Relaxation rate of a birth–death process with stimulated and spontaneous emission

A count n = 0, 1, 2, … rises by one at rate b(n) = (n + 1) (stimulated and spontaneous emission) and falls by one at rate d(n) = 3n + 0.5n²/(n² + 25) (decay + sigmoidal predation). Bound the generator's gap Δ, with no cut-off on n.

Bounds are rounded outwards (lower ones down, upper ones up), and the constant B in Hardy's inequality is rounded up. Percentages come from the printed bounds.

For any observable f, the differences f(n+1) − f(n) decay under a tridiagonal matrix whose row n is −d(n), a(n) = b(n) + d(n+1), −b(n+1). Constants drop out, so its lowest level is Δ. A positive trial vector with successive ratios v(n) gives Chen's Barta-type bound Δ ≥ inf κ(n), κ = a(n) − d(n)/v(n−1) − b(n+1)v(n).
With v = 1, κ = (4n⁴ + 8n³ + 204n² + 250n + 2625)/[2(n² + 25)(n² + 2n + 26)], and runs 105/52, 2.05, 2.06, 2.06, 2.05, 2.05, …. Its infimum is the limit n → ∞, so Δ ≥ 2.

From π(n+1)/π(n) = b(n)/d(n+1), the equilibrium π runs 0.669, 0.222, 0.073, 0.024, 0.0079, 0.0026, …, with median 0. Hardy's inequality gives Δ ≥ 1/(4B), where B is the largest product of a tail's probability and the resistance Σ1/(πb) between it and the median. From the unrounded π, the largest is 0.331 × 1.49 for n ≥ 1. So Δ ≥ 1/(4 × 0.494) ≥ 0.506.

To force κ ≥ x, take p(n) = b(n+1)v(n) from the pivots p(n) = a(n) − x − b(n)d(n)/p(n−1). Long values of b, d and a are shown to five digits, but used unrounded:
n | b | d | a | p at x = 2.03, rounded down | at 2.05, up
0 | 1 | 0 | 209/52 | 1.98 | 1.97
1 | 2 | 157/52 | 234/29 | 2.98 | 2.96
2 | 3 | 176/29 | 825/68 | 3.99 | 3.94
3 | 4 | 621/68 | 664/41 | 5 | 4.88
4 | 5 | 500/41 | 20.25 | 6.02 | 5.71
5 | 6 | 15.25 | 1482/61 | 7.06 | 6.23
6 | 7 | 1116/61 | 4193/148 | 8.16 | 5.73
7 | 8 | 3157/148 | 2880/89 | 9.41 | 0.528
8 | 9 | 2168/89 | 7713/212 | 11 | −380
9 | 10 | 5805/212 | 40.4 | 13.4 | –
10 | 11 | 30.4 | 44.414 | – | –
As p(9) ≥ (6/5)b(10), continue with v = 6/5. Then κ(10 + j) − 2.03 ≥ (90j⁵ + 4576j⁴ + 97422j³ + 1075631j² + 6149570j + 14514500)/[300(j² + 22j + 146)(j² + 20j + 125)] ≥ 0, so Δ ≥ 2.03. The pivot −380 shows that a finite block has a level at or below 2.05, so Δ ≤ 2.05.

The same two tests, with x optimized:
pivots kept | tail v | Δ ≥ | Δ ≤ | width over the best upper bound | seconds
2 | 51/50 | 2.007 | 2.86 | 42% | 0.1
4 | 51/50 | 2.0316 | 2.22 | 9.2% | 0.1
6 | 51/50 | 2.0373 | 2.078 | 2.0% | 0.1
9 | 51/50 | 2.03864 | 2.0419 | 0.16% | 0.1
11 | 51/50 | 2.03872 | 2.03926 | 0.026% | 0.1
13 | 51/50 | 2.03874 | 2.03883 | 0.0044% | 0.2
15 | 51/50 | 2.03874 | 2.03876 | <0.001% | 0.1

So 2.03874 ≤ Δ ≤ 2.03876, a width of under 0.001% of the upper bound. Hardy reaches 25% of that bound, and v = 1 reaches 98%. The test function n has ⟨b⟩/Var n ≈ 1.49/0.732, about 1.00 times that bound (uncertified).